Two-electron density-matrix bounds for NSO, (5e, 5o)

The model geometry is Cs, with these bond lengths in Å: N–S 1.52; S–O 1.47. Angle: O–S–N 123°. H is the Coulomb Hamiltonian of 5 electrons in the 5 natural orbitals of a ²A′ CASSCF/def2-SVP solution, with 13 inner orbitals (11 a′, 2 a″) kept full. This finite model is defined by its integrals in double precision, and its lower bounds say nothing about the continuum.

Orbitals (Cs labels; main atomic weights):
1 (a′): σ(N–S); N 2p 57%, S 3p 29%
2 (a″): mixed π; N 2p 59%, S 3p 24%
3 (a′): N 2p
4 (a″): π*(N–S, S–O); S 3p 44%, N 2p 40%
5 (a′): σ*(N–S); S 3p 36%, N 2p 27%, S 3s 14%

The determinant Φ with occupations |22100⟩ and unpaired spins up lies at −526.4551 hartree. E is H's lowest doublet eigenvalue, in millihartree (mEh) from there, and −E will be called the correlation energy. How closely does each positivity condition bound E, and what does it forbid?

Energy bounds are rounded outwards (lower ones down, upper ones up). The gaps and percentages that follow come from the printed numbers, and are rounded down where marked ≥.

⟨H⟩ is linear in the one- and two-electron density matrices (the moments), so its minimum under conditions that every state obeys is a lower bound, here certified in interval arithmetic. The minimizing moments are called the optimum. With annihilators a, occupations n = a†a and their total N, ⟨B†B⟩ ≥ 0 for any linear combination B of monomials aa (D), a†a† (Q) or a†a (G). For aaa (T1) or a†aa (T2), the three-electron terms cancel in ⟨B†B + BB†⟩ ≥ 0. With S_z = S = 1/2, the sum rules are ⟨X(N↑ − 3)⟩ = ⟨X(N↓ − 2)⟩ = ⟨XS₊⟩ = 0 for X = 1 or a†a. They fix 3 ↑↑, 6 ↑↓ and 1 ↓↓ electron pairs, and 1, 6 and 3 hole pairs. The 249 distinct moments fill blocks of these sizes.
operators | A′ | A″
D, Q, ΔS_z = 0 | 13 | 12
D, Q, ΔS_z = ±1 | 4 | 6
G, ΔS_z = 0 | 26 | 24
G, ΔS_z = ±1 | 13 | 12
T1, ΔS_z = ±1/2 | 24 | 26
T1, ΔS_z = ±3/2 | 4 | 6
T2, ΔS_z = ±1/2 | 87 | 88
T2, ΔS_z = ±3/2 | 24 | 26

H couples Φ by V = 153 mEh to a function with occupations |20120⟩ that lies Δ = 613 above it, so those two alone reach about Δ/2 − √(V² + Δ²/4) = −36. Full CI (39 ²A′ functions) gives a state Ψ with the leading weights |22100⟩ 0.932, |20120⟩ 0.037, |11111⟩ 0.014, |21110⟩ 0.0093, |02102⟩ 0.0055, |12101⟩ 0.0011 and occupations 1.972, 1.901, 1.000, 0.099, 0.028. Ψ proves E ≤ −73.0501 and is numerically exact, so a lower bound's gap to that is its own slack. Among cheaper upper bounds, CISD (24 functions) gives −70.9 and CISDT (36 functions) gives −71.16, with excitations counted by orbital occupations.

In the ladder, Pauli caps each spin orbital at one electron. An eigenvalue is the least value of a condition's mean square over B with coefficients of norm 1, and the last column has those below −10⁻⁵ of the next two conditions, at each optimum.
conditions | E ≥ | gap | gap over −E | seconds | eigenvalues
D | −657 | 583.9499 | 799% | 0.02 | Q −1.2, G −3.4
D+Pauli | −492 | 418.9499 | 574% | 0.02 | Q −0.84, G −1.9
DQ | −230.6 | 157.5499 | 216% | 0.03 | G −0.42, T1 −0.19
DG | −76.56 | 3.5099 | 4.8% | 0.05 | Q −0.012, T1 −0.011
DQG | −75.43 | 2.3799 | 3.3% | 0.06 | T1 −0.0028, T2 −0.0042
DQG+T1 | −74.029 | 0.9789 | 1.3% | 0.1 | T2 −0.0010
DQG+T2 | −73.1817 | 0.1316 | 0.18% | 0.4 | –
DQG+T1+T2 | −73.1814 | 0.1313 | 0.18% | 0.5 | –

D alone lets orbital 2 [mixed π] hold 2.23 electrons, and Pauli closes 28% of the D gap.

The D+Pauli optimum violates Q, for example on orbitals 1 [σ(N–S)] and 2 [mixed π]. Take B₁ = a†₂↑a†₂↓ and B₂ = a†₁↑a†₁↓.
rounded mean of | Ψ | D+Pauli
B₁†B₁ = (1−n₂↑)(1−n₂↓) = 1 − n₂↑ − n₂↓ + n₂↑n₂↓ | 0.038 | 0.419
B₂†B₂ = (1−n₁↑)(1−n₁↓) = 1 − n₁↑ − n₁↓ + n₁↑n₁↓ | 0.007 | 0.246
B₁†B₂ = a₂↓a₂↑a†₁↑a†₁↓ = a†₁↑a†₁↓a₂↓a₂↑ | 0.003 | −1.141
In the last column the cross term's size exceeds the Cauchy–Schwarz limit √(0.419×0.246) = 0.321. For B = B₁ + B₂, ⟨B†B⟩ = 0.419 + 0.246 − 2×1.141 = −1.617, against 0.051 in Ψ. In all, Q closes 62% of the D+Pauli gap. Imposing this 2×2 block alone gives E ≥ −458, or 13% of the gain from Q. All of Q on these 2 orbitals gives E ≥ −457, or 13% of that gain.

The DQ optimum violates G, for example on orbitals 1 [σ(N–S)], 2 [mixed π], 4 [π*(N–S, S–O)] and 5 [σ*(N–S)]. Take B₁ = a†₄↓a₂↓, B₂ = a†₂↑a₄↑ and B₃ = a†₁↑a₅↑.
rounded mean of | Ψ | DQ
B₁†B₁ = n₂↓(1−n₄↓) = n₂↓ − n₂↓n₄↓ | 0.947 | 0.906
B₂†B₂ = (1−n₂↑)n₄↑ = n₄↑ − n₂↑n₄↑ | 0.046 | 0.077
B₃†B₃ = (1−n₁↑)n₅↑ = n₅↑ − n₁↑n₅↑ | 0.013 | 0.074
B₁†B₂ = a†₂↓a₄↓a†₂↑a₄↑ = a†₂↑a†₂↓a₄↓a₄↑ | −0.188 | −0.284
B₁†B₃ = a†₂↓a₄↓a†₁↑a₅↑ = −a†₁↑a†₂↓a₅↑a₄↓ | −0.066 | −0.278
B₂†B₃ = a†₄↑a₂↑a†₁↑a₅↑ = −a†₁↑a†₄↑a₅↑a₂↑ | 0.018 | 0.000
For B = B₁ + 2B₂ + 2B₃, the last column gives ⟨B†B⟩ = 0.906 + 4×0.077 + 4×0.074 − 4×0.284 − 4×0.278 + 8×0.000 = −0.738, against 0.311 in Ψ. In all, G closes 98% of the DQ gap. Imposing this 3×3 block alone gives E ≥ −210.0, or 13% of the gain from G. All of G on these 4 orbitals gives E ≥ −78.81, or 98% of that gain.

The DG optimum violates Q, for example on orbitals 1 [σ(N–S)], 2 [mixed π] and 4 [π*(N–S, S–O)]. Take B₁ = a†₄↑a†₄↓, B₂ = a†₂↑a†₂↓ and B₃ = a†₁↑a†₁↓.
rounded mean of | Ψ | DG
B₁†B₁ = (1−n₄↑)(1−n₄↓) = 1 − n₄↑ − n₄↓ + n₄↑n₄↓ | 0.9390 | 0.9370
B₂†B₂ = (1−n₂↑)(1−n₂↓) = 1 − n₂↑ − n₂↓ + n₂↑n₂↓ | 0.0380 | 0.0421
B₃†B₃ = (1−n₁↑)(1−n₁↓) = 1 − n₁↑ − n₁↓ + n₁↑n₁↓ | 0.0065 | 0.0080
B₁†B₂ = a₄↓a₄↑a†₂↑a†₂↓ = a†₂↑a†₂↓a₄↓a₄↑ | −0.1877 | −0.1983
B₁†B₃ = a₄↓a₄↑a†₁↑a†₁↓ = a†₁↑a†₁↓a₄↓a₄↑ | −0.0106 | −0.0260
B₂†B₃ = a₂↓a₂↑a†₁↑a†₁↓ = a†₁↑a†₁↓a₂↓a₂↑ | 0.0032 | −0.0025
For B = B₁ + 4B₂ + 3B₃, the last column gives ⟨B†B⟩ = 0.9370 + 16×0.0421 + 9×0.0080 − 8×0.1983 − 6×0.0260 − 24×0.0025 = −0.1198, against 0.1171 in Ψ. In all, Q closes 32% of the DG gap. Imposing this 3×3 block alone gives E ≥ −76.44, or 11% of the gain from Q. All of Q on these 3 orbitals gives E ≥ −76.40, or 14% of that gain.

The DQG optimum violates T1, for example on orbitals 1 [σ(N–S)], 3 [N 2p] and 5 [σ*(N–S)]. Take B₁ = a₃↓a₁↓a₁↑ and B₂ = a₅↓a₃↑a₁↓ (braces are anticommutators).
rounded mean of | Ψ | DQG
{B₁†, B₁} = n₁↑n₁↓n₃↓ + (1−n₁↑)(1−n₁↓)(1−n₃↓) = 1 − n₁↑ − n₁↓ − n₃↓ + n₁↑n₁↓ + n₁↑n₃↓ + n₁↓n₃↓ | 0.0127 | 0.0124
{B₂†, B₂} = n₁↓n₃↑n₅↓ + (1−n₁↓)(1−n₃↑)(1−n₅↓) | 0.0016 | 0.0004
{B₁†, B₂} = −[n₁↓ + (1−n₁↓)]a†₁↑a†₃↓a₅↓a₃↑ = −a†₁↑a†₃↓a₅↓a₃↑ | 0.0040 | 0.0050
In the last column the cross term's size exceeds the Cauchy–Schwarz limit √(0.0124×0.0004) = 0.0022. For B = B₁ − 2B₂, ⟨B†B + BB†⟩ = 0.0124 + 4×0.0004 − 4×0.0050 = −0.0060, against 0.0031 in Ψ. In all, T1 closes 59% of the DQG gap. Imposing this 2×2 block alone gives E ≥ −75.35, or 5.7% of the gain from T1. All of T1 on these 3 orbitals gives E ≥ −75.22, or 15% of that gain.

The DQG optimum violates T2, for example on orbitals 1 [σ(N–S)], 3 [N 2p] and 5 [σ*(N–S)]. Take B₁ = a†₃↓a₅↓a₅↑ and B₂ = a†₃↑a₅↑a₁↑.
rounded mean of | Ψ | DQG
{B₁†, B₁} = (1−n₃↓)n₅↑n₅↓ + n₃↓(1−n₅↑)(1−n₅↓) = n₃↓ − n₃↓n₅↑ − n₃↓n₅↓ + n₅↑n₅↓ | 0.0128 | 0.0129
{B₂†, B₂} = n₁↑(1−n₃↑)n₅↑ + (1−n₁↑)n₃↑(1−n₅↑) | 0.0015 | 0.0005
{B₁†, B₂} = −[n₅↑ + (1−n₅↑)]a†₃↑a†₅↓a₃↓a₁↑ = −a†₃↑a†₅↓a₃↓a₁↑ | 0.0040 | 0.0050
In the last column the cross term's size exceeds the Cauchy–Schwarz limit √(0.0129×0.0005) = 0.0025. For B = B₁ − 2B₂, ⟨B†B + BB†⟩ = 0.0129 + 4×0.0005 − 4×0.0050 = −0.0051, against 0.0028 in Ψ. In all, T2 closes 94% of the DQG gap. Imposing this 2×2 block alone gives E ≥ −75.34, or 4.0% of the gain from T2. All of T2 on these 3 orbitals gives E ≥ −75.23, or 8.9% of that gain.

The DQG+T1 optimum violates T2, for example on orbitals 1 [σ(N–S)], 2 [mixed π], 3 [N 2p], 4 [π*(N–S, S–O)] and 5 [σ*(N–S)]. Take B₁ = a†₃↓a₃↑a₁↑, B₂ = a†₂↓a₅↑a₂↑, B₃ = a†₄↓a₅↑a₄↑ and B₄ = a†₁↓a₅↑a₁↑, with {B₁†, B₂} = {B₁†, B₃} = 0.
rounded mean of | Ψ | DQG+T1
{B₁†, B₁} = n₁↑n₃↑(1−n₃↓) + (1−n₁↑)(1−n₃↑)n₃↓ = n₃↓ + n₁↑n₃↑ − n₁↑n₃↓ − n₃↑n₃↓ | 0.97940 | 0.97844
{B₂†, B₂} = n₂↑(1−n₂↓)n₅↑ + (1−n₂↑)n₂↓(1−n₅↑) | 0.01050 | 0.01085
{B₃†, B₃} = n₄↑(1−n₄↓)n₅↑ + (1−n₄↑)n₄↓(1−n₅↑) | 0.00550 | 0.00582
{B₄†, B₄} = n₁↑(1−n₁↓)n₅↑ + (1−n₁↑)n₁↓(1−n₅↑) | 0.00187 | 0.00184
{B₁†, B₄} = −[n₁↑ + (1−n₁↑)]a†₁↓a†₃↑a₅↑a₃↓ = −a†₁↓a†₃↑a₅↑a₃↓ | 0.02810 | 0.02870
{B₂†, B₃} = [n₅↑ + (1−n₅↑)]a†₂↑a†₄↓a₄↑a₂↓ = a†₂↑a†₄↓a₄↑a₂↓ | −0.00428 | −0.00460
{B₂†, B₄} = [n₅↑ + (1−n₅↑)]a†₁↓a†₂↑a₂↓a₁↑ = a†₁↓a†₂↑a₂↓a₁↑ | −0.00305 | −0.00311
{B₃†, B₄} = [n₅↑ + (1−n₅↑)]a†₁↓a†₄↑a₄↓a₁↑ = a†₁↓a†₄↑a₄↓a₁↑ | 0.00201 | 0.00210
For B = B₁ − 6B₂ + 6B₃ − 30B₄, the last column gives ⟨B†B + BB†⟩ = 0.97844 + 36×0.01085 + 36×0.00582 + 900×0.00184 − 60×0.02870 + 72×0.00460 − 360×0.00311 − 360×0.00210 = −0.03184, against 0.03896 in Ψ. In all, T2 closes 87% of the DQG+T1 gap. Imposing this 4×4 block alone gives E ≥ −74.023, or 0.7% of the gain from T2.

The optima's moments, here and above, are uncertified. In this selection, n with no arrow counts both spins, and S is an orbital's spin.
rounded mean of | Ψ | DQG+T1+T2 | DQG+T1 | DQG | DQ
n₁ | 1.972 | 1.971 | 1.970 | 1.970 | 1.840
n₂ | 1.901 | 1.901 | 1.900 | 1.894 | 1.830
n₃ | 1.000 | 1.000 | 1.000 | 1.000 | 1.002
n₄ | 0.099 | 0.099 | 0.100 | 0.106 | 0.170
n₅ | 0.028 | 0.029 | 0.030 | 0.030 | 0.158
a†₄↑a†₄↓a₂↓a₂↑ | −0.188 | −0.187 | −0.188 | −0.196 | −0.284
a†₅↑a†₅↓a₁↓a₁↑ | −0.078 | −0.079 | −0.079 | −0.087 | −0.272
a†₅↑a†₅↓a₂↓a₂↑ | −0.015 | −0.014 | −0.013 | −0.022 | −0.011
S₁·S₅ | −0.008 | −0.008 | −0.010 | −0.009 | 0.003
S₂·S₄ | −0.006 | −0.006 | −0.007 | −0.005 | 0.004

So −73.1814 ≤ E ≤ −73.0501. CISD provably holds at least 70.9/75.43 ≥ 93.9% of the correlation energy by DQG, and 70.9/73.1814 ≥ 96.8% by DQG+T1+T2.